Sharing out the kinetic energy in H₇⁶⁺ as a piece of the face-centred cubic lattice

Nuclei 1–7, each of charge 1, are fixed at (0,0,1), (0,1,0), (0,1,2), (0,2,1), (1,0,2), (2,0,1) and (2,1,2), in units of 1.2/√2. An electron in ℝ³, at distances r₁, …, r₇ from them, has H = −½Δ − 1/r₁ − … − 1/r₇ in atomic units. How well do fragments of fewer than 7 nuclei bound its ground energy E from below?

Bounds are rounded outwards (lower ones down, upper ones up). Gaps, and the percentages of them closed, come from the printed bounds.

The point group Cs makes the sites within {1,3}, {2,4} and {6,7} equivalent. The distances are
site | to 1 | to 2 | to 3 | to 4 | to 5 | to 6 | to 7
1 | 0 | 1.2 | 1.2 | 1.70 | 1.2 | 1.70 | 2.08
2 | 1.2 | 0 | 1.70 | 1.2 | 2.08 | 2.08 | 2.4
5 | 1.2 | 2.08 | 1.2 | 2.08 | 0 | 1.2 | 1.2
6 | 1.70 | 2.08 | 2.08 | 2.4 | 1.2 | 0 | 1.2

If H is an average of Hamiltonians with charges on fewer sites, E is at least the average of their ground energies, since H's ground state is a trial state for each of these fragments. If each fragment's weight is shared among its images under Cs, it's enough to match the total charges 2 on {1,3}, 2 on {2,4}, 1 on {5} and 2 on {6,7}. Single atoms do best with charge 7 each and the weights 2/7, 2/7, 1/7 and 2/7, which gives E ≥ −24.5. For more sites, a search with linear programs picks weights, and charges in steps of 0.5. Beyond pairs it skips some sets of sites, favouring the most spread out. Pairs are certified in spheroidal coordinates, larger fragments by Birman–Schwinger.

With nearest-neighbour pairs:
−½Δ − 3.5/r₁ − 3.5/r₂ (sites 1.2 apart) ≥ −9.55, weight 2/7
−½Δ − 3.5/r₁ − 3.5/r₅ (sites 1.2 apart) ≥ −9.55, weight 2/7
−½Δ − 3.5/r₂ − 3.5/r₄ (sites 1.2 apart) ≥ −9.55, weight 1/7
−½Δ − 3.5/r₆ − 3.5/r₇ (sites 1.2 apart) ≥ −9.55, weight 2/7
The charges add up: (2/7)(3.5) + (2/7)(3.5) = 2 on {1,3}; (2/7)(3.5) + (1/7)(7) = 2 on {2,4}; (2/7)(3.5) = 1 on {5}; (2/7)(7) = 2 on {6,7}. So E ≥ −(2/7)(9.55) − (2/7)(9.55) − (1/7)(9.55) − (2/7)(9.55) ≥ −9.55.

With all pairs:
−½Δ − 3.5/r₁ − 3.5/r₄ (sites 1.70 apart) ≥ −8.35, weight 1/7
−½Δ − 3.5/r₁ − 3.5/r₇ (sites 2.08 apart) ≥ −7.87, weight 3/7
−½Δ − 3.5/r₂ − 3.5/r₅ (sites 2.08 apart) ≥ −7.87, weight 2/7
−½Δ − 3.5/r₂ − 3.5/r₇ (sites 2.4 apart) ≥ −7.61, weight 1/7
The charges add up: (1/7)(3.5) + (3/7)(3.5) = 2 on {1,3}; (1/7)(3.5) + (2/7)(3.5) + (1/7)(3.5) = 2 on {2,4}; (2/7)(3.5) = 1 on {5}; (3/7)(3.5) + (1/7)(3.5) = 2 on {6,7}. So E ≥ −(1/7)(8.35) − (3/7)(7.87) − (2/7)(7.87) − (1/7)(7.61) ≥ −7.91.

With triples:
−½Δ − 2/r₁ − 2/r₃ − 2.5/r₆ (sites 1.2, 1.70, 2.08 apart) ≥ −5.64, weight 28/211
−½Δ − 2.5/r₁ − 2.5/r₃ − 3/r₆ ≥ −7.53, weight 37/211
−½Δ − 2.5/r₁ − 2.5/r₄ − 2.5/r₇ (sites 1.70, 2.08, 2.08 apart) ≥ −6.16, weight 50/211
−½Δ − 2/r₂ − 2/r₄ − 2.5/r₅ (sites 1.2, 2.08, 2.08 apart) ≥ −5.39, weight 38/211
−½Δ − 2.5/r₂ − 2/r₅ − 2/r₇ (sites 2.08, 2.4, 1.2 apart) ≥ −5.28, weight 58/211
The charges add up: (28/211)(4) + (37/211)(5) + (50/211)(2.5) = 2 on {1,3}; (50/211)(2.5) + (38/211)(4) + (58/211)(2.5) = 2 on {2,4}; (38/211)(2.5) + (58/211)(2) = 1 on {5}; (28/211)(2.5) + (37/211)(3) + (50/211)(2.5) + (58/211)(2) = 2 on {6,7}. So E ≥ −(28/211)(5.64) − (37/211)(7.53) − (50/211)(6.16) − (38/211)(5.39) − (58/211)(5.28) ≥ −5.96.

With quadruples:
−½Δ − 1.5/r₁ − 2/r₂ − 2/r₃ − 2.5/r₇ (sites 1.2, 1.2, 2.08, 1.70, 2.4, 1.70 apart) ≥ −6.45, weight 1/6
−½Δ − 1.5/r₁ − 2/r₄ − 1.5/r₅ − 1.5/r₇ (sites 1.70, 1.2, 2.08, 2.08, 2.08, 1.2 apart) ≥ −4.93, weight 1/2
−½Δ − 2/r₁ − 2/r₄ − 1.5/r₅ − 2/r₇ ≥ −5.95, weight 1/6
−½Δ − 2/r₁ − 2/r₄ − 1.5/r₆ − 1.5/r₇ (sites 1.70, 1.70, 2.08, 2.4, 2.08, 1.2 apart) ≥ −5.16, weight 1/6
The charges add up: (1/6)(3.5) + (1/2)(1.5) + (1/6)(2) + (1/6)(2) = 2 on {1,3}; (1/6)(2) + (1/2)(2) + (1/6)(2) + (1/6)(2) = 2 on {2,4}; (1/2)(1.5) + (1/6)(1.5) = 1 on {5}; (1/6)(2.5) + (1/2)(1.5) + (1/6)(2) + (1/6)(3) = 2 on {6,7}. So E ≥ −(1/6)(6.45) − (1/2)(4.93) − (1/6)(5.95) − (1/6)(5.16) ≥ −5.40.

All 7 nuclei together, with 9 Sturmian shells each, give −5.0621 ≤ E ≤ −5.0537 in 1.8 s. Gaps are measured from −5.0537.
fragments | site sets tried | lower | gap/(−E) | previous gap closed | added time
atoms | 4 | −24.5 | 385% | – | –
nearest-neighbour pairs | 6 | −9.55 | 89% | 77% | 0.2 s
all pairs | 12 | −7.91 | 57% | 36% | 0.4 s
triples | 14 | −5.96 | 18% | 68% | 16 s
quadruples | 10 | −5.40 | 6.9% | 62% | 30 s

By weight, the chosen pairs are 2.07 apart, against 1.66 over all 21 pairs. Searching again without one pair and its equivalents takes −7.91 to −8.31 for {2,5}, −8.11 for {1,7}, −8.04 for {1,4} and −7.94 for {2,7}. The pair bound lets each fragment choose its own state, with these uncertified moments:
state | ⟨−½Δ⟩ | ⟨1/r⟩ at 1,3 | ⟨1/r⟩ at 2,4 | ⟨1/r⟩ at 5 | ⟨1/r⟩ at 6,7
{1,4}, charges 3.5, 3.5 | 5.61 | 1.99 | 1.99 | – | –
{1,7}, charges 3.5, 3.5 | 5.87 | 1.96 | – | – | 1.96
{2,5}, charges 3.5, 3.5 | 5.87 | – | 1.96 | 1.96 | –
{2,7}, charges 3.5, 3.5 | 6.00 | – | 1.94 | – | 1.94
all 7 | 1.1 | 1.05 | 0.744 | 1.09 | 0.756
On average they pay 5.85 of kinetic energy for 13.8 of attraction, where the real state pays 1.1 for 6.2.

The nuclei repel by at least 13.57, so the −9.55 from nearest-neighbour pairs, unlike the atoms' bound, puts this geometry above −0.5, the energy of hydrogen and 6 distant bare nuclei.